Exact dimer ground states of a spin-(½, ½, 1) chain with one dimer and a lone spin per cell

Each cell n ∈ ℤ has spins aₙ, bₙ and cₙ of lengths ½, ½ and 1 (ħ = 1), in that order. With Tₙ = aₙ + bₙ,

H = D + λV, D = Σₙ 0.5 Tₙ², V = Σₙ [bₙ·Tₙ₊₁ + cₙ·Tₙ₊₁].

Singlets on these dimers have energy 0. Bracket the range −λ₋ ≤ λ ≤ λ₊ in which no state is lower.

Bounds are rounded outwards (lower ones down, upper ones up), but values after ≈ are rounded to the nearest. Percentages come from the printed bounds.

If C is a spin, or a sum of spins, outside a dimer of total spin T, and has length at most ℓ, then −r T²/2 ≤ C·T ≤ ℓ T²/2, with r = 1 for ℓ = ½ and ℓ + 1 otherwise, the triplet being the worst case. H ≥ 0 as long as each dimer's term in D pays for its terms in λV.

For λ > 0, the terms of V, grouped by dimer, obey (bₙ₋₁ + cₙ₋₁)·Tₙ ≥ −(5/2) Tₙ²/2, so λ₊ ≥ 2/5.

Any state with ⟨λV⟩ < 0 wins once |λ| > ⟨D⟩/|⟨V⟩|. Trial states that gained little or nothing are left out. As a product state that repeats every two cells, couple b₁ + c₁ (spin 3/2) with a₂ to total spin 1, pointing down, so that ⟨b₁·a₂⟩ = −5/12, ⟨c₁·a₂⟩ = −5/6, ⟨bᶻ₁⟩ = −5/12, ⟨cᶻ₁⟩ = −5/6 and ⟨aᶻ₂⟩ = 1/4; likewise b₂ + c₂ with a₃, pointing up. Per cell this has ⟨D⟩ = 41/48 and ⟨V⟩ = −85/48, so λ₊ ≤ 41/85 ≈ 0.4824. The best state of a finite run, with singlets and unpolarized lone spins elsewhere, gives λ₊ ≤ 0.4597 on a₁…b₂ (total spin 0), 0.4506 on c₁…b₃ (1), 0.4416 on a₁…b₃ (0), 0.4380 on c₁…b₄ (1) and 0.4361 on a₁…b₄ (0). Matrix-product states of bond dimension χ give λ₊ ≤ 0.9458/2.1854 ≤ 0.4328 (χ = 4), 0.8938/2.0907 ≤ 0.4276 (χ = 8) and 0.8663/2.0350 ≤ 0.4258 (χ = 16). Sharing each term among its copies in a cluster, equally or optimally, gives these lower bounds on λ₊:

best cluster tried of each length | equal shares | optimized | short of 0.4258 by | time
b₁…b₂ | 0.3999 | 0.3999 | 6.1% | 0.03 s
b₁…c₂ | 0.3999 | 0.3999 | 6.1% | 0.04 s
b₁…a₃ | 0.3999 | 0.3999 | 6.1% | 0.03 s
b₁…b₃ | 0.3999 | 0.415 | 2.5% | 0.05 s
b₁…c₃ | 0.3999 | 0.415 | 2.5% | 0.09 s
b₁…a₄ | 0.3999 | 0.415 | 2.5% | 0.2 s
b₁…b₄ | 0.3999 | 0.4194 | 1.5% | 1 s
a₁…b₄ | 0.327 | 0.4194 | 1.5% | 9 s

So 0.4194 ≤ λ₊ ≤ 0.4258. The lower bound comes from the row b₁…b₄, and the upper from the state with χ = 16, by separate certificates that are not printed.

For λ < 0, the terms of −V, grouped by dimer, obey −(bₙ₋₁ + cₙ₋₁)·Tₙ ≥ −(3/2) Tₙ²/2, so λ₋ ≥ 2/3.

As a product state that repeats every cell, point a₁, b₁, c₁ up. Per cell this has ⟨D⟩ = 1 and ⟨V⟩ = 3/2, so λ₋ ≤ 2/3. So λ₋ = 2/3 exactly.